A one-dimensional cluster A₂BC with contact forces

The real line holds two bosons A of mass 1, one particle B of mass 4 and one particle C of mass 2. H = Σpᵢ²/2mᵢ + Σgᵢⱼδ(xᵢ − xⱼ) over six pairs (ħ = 1), where g(AA) = −1, g(AB) = −1, g(AC) = −2 and g(BC) = −4. Is A₂BC stable, and where is the bottom E of its spectrum?

Decimal bounds, including those on the margin of stability, are rounded outwards (lower ones down, upper ones up). Percentages come from the printed bounds.

A pair of reduced mass μ has the cusp exp(−κ|x|), with κ = −μg: κ(AA) = 1 × 1/2 = 1/2, κ(AB) = 1 × 4/5 = 4/5, κ(AC) = 2 × 2/3 = 4/3 and κ(BC) = 4 × 4/3 = 16/3. So A₂ is bound at −½ × 1/2 × 1 = −1/4, AB is bound at −½ × 4/5 × 1 = −2/5, AC is bound at −½ × 4/3 × 2 = −4/3 and BC is bound at −½ × 16/3 × 4 = −32/3.

Hall–Post: the internal kinetic energy is the sum of the pairs' relative ones with weights (mᵢ + mⱼ)/8, and each weight divides that pair's energy. That gives E ≥ −(1/4)/(1/4) − 2 × (2/5)/(5/8) − 2 × (4/3)/(3/8) − (32/3)/(3/4) = −1771/75 ≥ −23.6134.

Barta: E is at least the least Hψ/ψ of any positive ψ. The product ψ of the six cusps cancels every δ, and decays in each gap at the rate a = Σκ of the pairs spanning it. With vᵢ = −∂ᵢ ln ψ/mᵢ, the six orderings up to reflection have
ordering | a | v | Hψ/ψ = −Σ½mv² | probability
AABC | 79/30, 64/15, 8 | −79/30, −49/30, −14/15, 4 | −6241/1800 − 2401/1800 − 392/225 − 16 = −6763/300 | 0.1946
AACB | 79/30, 64/15, 104/15 | −79/30, −49/30, −4/3, 26/15 | −6241/1800 − 2401/1800 − 16/9 − 1352/225 = −11329/900 | 0.2246
ABAC | 79/30, 239/30, 8 | −79/30, −4/3, −1/30, 4 | −6241/1800 − 32/9 − 1/1800 − 16 = −6907/300 | 0.1042
ABCA | 79/30, 239/30, 79/30 | −79/30, −4/3, 8/3, 79/30 | −6241/1800 − 32/9 − 64/9 − 6241/1800 = −15841/900 | 0.3167
ACAB | 79/30, 239/30, 104/15 | −79/30, −8/3, 31/30, 26/15 | −6241/1800 − 64/9 − 961/1800 − 1352/225 = −15409/900 | 0.1203
BAAC | 104/15, 239/30, 8 | −26/15, −31/30, −1/30, 4 | −1352/225 − 961/1800 − 1/1800 − 16 = −6763/300 | 0.0396
The least value, in ABAC, proves E ≥ −6907/300 ≥ −23.0234. The probabilities go as 1/Πa, and averaging with their unrounded values gives E ≤ −18.1402.

The v need not be a gradient. Squaring ∂ᵢ + mᵢvᵢ proves E ≥ −max Σ½mv² whenever the separation speeds of two neighbours, before and after their exchange, add up to at least −2g: 2 for AA, 2 for AB, 4 for AC and 8 for BC. The optimum rounds to this, with v reversed and negated in mirror images.
ordering | v | Σ½mv²
AABC | −2.64, −1.64, −0.71, 3.55 | 18.4403
AACB | −3.07, −2.07, −1.64, 2.1 | 18.3645
ABAC | −2.43, −1.16, −0.09, 3.57 | 18.3926
ABCA | −2.59, −1.39, 2.61, 2.95 | 18.3816
ACAB | −3.1, −2.56, 1.01, 1.81 | 18.42085
BAAC | −1.6, −0.87, 0.13, 3.59 | 18.395
In ABCA, for instance, AB has 1.2 + 0.8 = 2 with BACA, BC has 4 + 4 = 8 with ACBA and CA has 0.34 + 3.66 = 4 with ABAC. Hence E ≥ −18.4403.

For an upper bound, let the rate in a gap depend freely on the two groups that it separates: a = 2.8 for A–ABC, 7.5 for B–A₂C, 7.5 for C–A₂B, 4.5 for A₂–BC and 8 for AB–AC.
ordering | probability | v | Σ½mv² | contacts Σga
AABC | 0.2065 | −2.8, −1.7, −0.75, 3.75 | 20.55 | −2.8 − 4.5 − 30 = −37.3
AACB | 0.2065 | −2.8, −1.7, −1.5, 1.875 | 14.65 | −2.8 − 9 − 30 = −41.8
ABAC | 0.1162 | −2.8, −1.3, 0.5, 3.75 | 21.49 | −2.8 − 8 − 15 = −25.8
ABCA | 0.3112 | −2.8, −1.3, 2.6, 2.8 | 17.98 | −2.8 − 32 − 5.6 = −40.4
ACAB | 0.1162 | −2.8, −2.6, 0.5, 1.875 | 17.84 | −5.6 − 16 − 7.5 = −29.1
BAAC | 0.0434 | −1.875, −0.5, 0.5, 3.75 | 21.34 | −7.5 − 8 − 15 = −30.5
The unrounded entries give E ≤ −18.2510, and sums of 3, 8 and 24 such functions, with identical particles told apart and then symmetrized, give −18.2804, −18.3054 and −18.3117 (1.3 s).

Against E ≤ −18.3117, relative gaps are 29% for Hall–Post, 26% for Barta and 0.47% for the unrounded v, whose bound is −18.3976 (20 ms). Uncertified, the optimum's multipliers (and the trial state) give probability 0.314 (0.316) to ABCA, 0.214 (0.209) to AABC and 0.181 (0.195) to AACB, the trial state's three likeliest orderings, while ⟨δ⟩ is 1.48 (1.48) for AA, 2.04 (2.09) for AB, 2.20 (2.16) for AC and 5.60 (5.59) for BC.

The same bound on the fragments gives thresholds of at least −13.8604 for A + ABC, −131/12 for A₂ + BC, at least −3.6219 for B + A₂C, −26/15 for AB + AC and at least −1.4035 for C + A₂B. So A₂BC is stable, by at least 4.4513, or about 24% of |E|.